Inner projections for two charged anyons with statistics parameter 1/2 in a trap

Two anyons in a plane gain the phase exp(iπα), α = 1/2, on exchange, and their wavefunction vanishes at contact. They have H = ½(p₁² + p₂² + r₁² + r₂²) + V in oscillator units, with V = 0.5/r at distance r. E is the second level with relative angular momentum −2 + α and an unexcited centre of mass.

Bounds are rounded outwards (lower ones down, upper ones up). Gaps come from the printed numbers.

Write the state as f(r) times the free r^(3/2) exp(−r²/4). On f, H = 7/2 + K + V, and means ⟨…⟩ have the weight r⁴ exp(−r²/2). Here Krᵏ = k rᵏ − k(k + 3) rᵏ⁻², so Kr = −4/r + r and Kr² = −10 + 2r². Its levels are 0, 2, 4, 6, … ⟨Krᵏ⟩ = 0 and ⟨r⟩ = μ = (8/3)√(2/π) ≈ 2.127692 give ⟨r⁻¹⟩ = (1/4)μ, ⟨r²⟩ = 5, ⟨r³⟩ = 6μ, ⟨r⁴⟩ = 35 and ⟨r⁵⟩ = 48μ.

Schwarz's inequality gives V ≥ |g⟩⟨g|/⟨g²/V⟩ for any g. Choosing g = (K − ε)f makes this weaker repulsion solvable: it lifts as many of K's levels above ε as the quadratic form G = ⟨fg⟩ + ⟨g²/V⟩ has negative directions. Try f = 1 − (1/5)r², with Kf = 2 − (2/5)r² and 1/V = r/0.5:
⟨f²⟩ = ⟨1 − (2/5)r² + (1/25)r⁴⟩ = 1 − 2 + 7/5 = 2/5
⟨rf²⟩ = ⟨r − (2/5)r³ + (1/25)r⁵⟩ = μ − (12/5)μ + (48/25)μ = (13/25)μ.
So G ≈ 2.2128(ε − 2)² − 0.40000(ε − 2), negative from 2.000 to 2.181. Hence E − 7/2 ≥ 2.180.

At ε = 2.232, one of two levels must be lifted:
f = 1 + 0.237r − 0.295r²
g = −0.948/r + 0.718 − 0.291984r + 0.06844r²
⟨fg⟩ ≈ ⟨−0.948/r + 0.493324 + 0.157842r − 0.2125702r² + 0.1023556r³ − 0.0201898r⁴⟩ ≈ −0.13791
⟨g²/V⟩ ≈ ⟨1.797408/r − 2.722656 + 2.138251r − 1.098103r² + 0.367069r³ − 0.07993354r⁴ + 0.009368067r⁵⟩ ≈ 0.13759.
G ≈ −0.00032 < 0, so E − 7/2 ≥ 2.232. Bazley's projection on 2, 3, 4, 8 and 16 of K's eigenfunctions gives 2.197, 2.220, 2.2280, 2.2346 and 2.23629.

Building f from the first n of 1, r, r², …, with Rayleigh–Ritz in the same, encloses E − 7/2. Gaps are relative to V's shift of this level, about 0.237.
n | lower | upper | gap | time
3 | 2.2326 | 2.2371 | 1.9% | 9 ms
4 | 2.236789 | 2.236843 | 0.023% | 10 ms
6 | 2.236840722 | 2.236840787 | 2.7×10⁻⁵% | 20 ms
So 5.736840722 ≤ E ≤ 5.736840787.